Two bosons and an impurity in a one-dimensional trap

Two identical bosons A of mass 1 and an atom B of mass 4 move on a continuous line, each in a harmonic trap with ħ = ω = 1. Pairs repel by gδ(x − x′), with g(AA) = 3 and g(AB) = 0.5. E is the second level of even parity of the internal motion, without the centre of mass's ½.

Bounds are rounded outwards (lower ones down, upper ones up). Gaps come from the printed numbers.

In mass-scaled coordinates this is a plane oscillator, where a pair of reduced mass μ makes a δ line of strength γ = g√μ: 3√(1/2) = 2.1213 for AA and 0.5√(4/5) = 0.44721 for AB. Each ordering fills a wedge of angle φ, with cos²φ = (1/2) × (4/5)/1² = 2/5 (50.768°) for AAB and cos²φ = (4/5) × (4/5)/4² = 1/25 (78.463°) for ABA. Free levels are 1, 3, 3, 5, 5, 5, 7, 7, …, and hard cores on all three pairs give 1 + 180°/50.768° in AAB, so 3 ≤ E ≤ 4.546.

In the free states with (2, 0) and (0, 2) quanta along and across AA, √π V = 2.1213 × [[1, 0], [0, 1/2]] + 2 × 0.44721 × [[17/50, 9/25], [9/25, 11/25]] ≈ [[2.425, 0.322], [0.322, 1.454]], with eigenvalues 1.357 and 2.522, so first order estimates 3 + 1.357/√π = 3.766.

Weinstein weakens each line by letting it act on only n Hermite modes. With G their free resolvent, each negative eigenvalue of 1/γ + G(ε) is a level lifted above ε. Take ε = 3.07 and the mode exp(−x²/2), which leaves 2.57 for the motion across. On one line G = Γ(−1.035)/2Γ(−0.535) = −3.9605. Between lines √π G = Σⱼ C(2j, j) 4⁻ʲ cos²ʲφ/(2j + 1 − ε):
AA and AB: −1/2.07 − (1/5)/0.07 + (3/50)/1.93 + (1/50)/3.93 + (7/1000)/5.93 + …, so the whole series gives G = −1.8632
AB and the other AB: −1/2.07 − (1/50)/0.07 + (3/5000)/1.93 + 2.00×10⁻⁵/3.93 + 7.00×10⁻⁷/5.93 + …, so G = −0.4336.
On AA and the normalized sum of the AB modes (whose coupling to AA gains √2), 1/γ + G = [[0.4714 − 3.9605, −2.6350], [−2.6350, 2.2361 − 3.9605 − 0.4336]], with eigenvalues −5.54 and −0.106. Of three free levels under 3.07, one can stay, so E ≥ 3.07. At 3.12, [[−1.799, −1.675], [−1.675, −0.395]] lifts one of three, too few.

Rayleigh–Ritz with polynomials in each wedge's polar coordinates gives upper bounds. Gaps are relative to the shift from 3, about 0.536.
n | trial functions | lower | upper | gap | time
1 | 6 | 3.07 | 4.45 | 257% | 40 ms
2 | 15 | 3.533 | 3.556 | 4.3% | 70 ms
4 | 45 | 3.53555 | 3.53595 | 0.075% | 50 ms
8 | 91 | 3.53583 | 3.53594 | 0.021% | 0.10 s
16 | 191 | 3.535904 | 3.535938 | 0.0063% | 0.24 s
32 | 305 | 3.535926 | 3.535938 | 0.0022% | 0.49 s
So 3.535926 ≤ E ≤ 3.535938. Eight modes give 3.013 without AA (whose trial ⟨V⟩ is 0.307) and 3.454 without AB (whose trial ⟨V⟩ is 0.024).

The same methods enclose the other low levels of this symmetry.
level | free | bounds (lower at n = 8) | all cores hard
lowest | 1 | [1.94562, 1.94618] | 1 + 180°/78.463° ≈ 3.294 in ABA
third | 3 | [3.8396, 3.8408] | 3 + 180°/78.463° ≈ 5.294 in ABA
fourth | 5 | [5.46238, 5.46262] | 3 + 180°/50.768° ≈ 6.546 in AAB
fifth | 5 | [5.72603, 5.72623] | 5 + 180°/78.463° ≈ 7.294 in ABA
sixth | 5 | [5.7718, 5.7734] | 1 + 540°/78.463° ≈ 7.882 in ABA

Scaling all couplings:
g(AA), g(AB) | lower at n = 16 | upper
0.3, 0.05 | 3.0746501 | 3.0746505
1.5, 0.25 | 3.325862 | 3.325876
6, 1 | 3.765932 | 3.765976
30, 5 | 4.237767 | 4.237780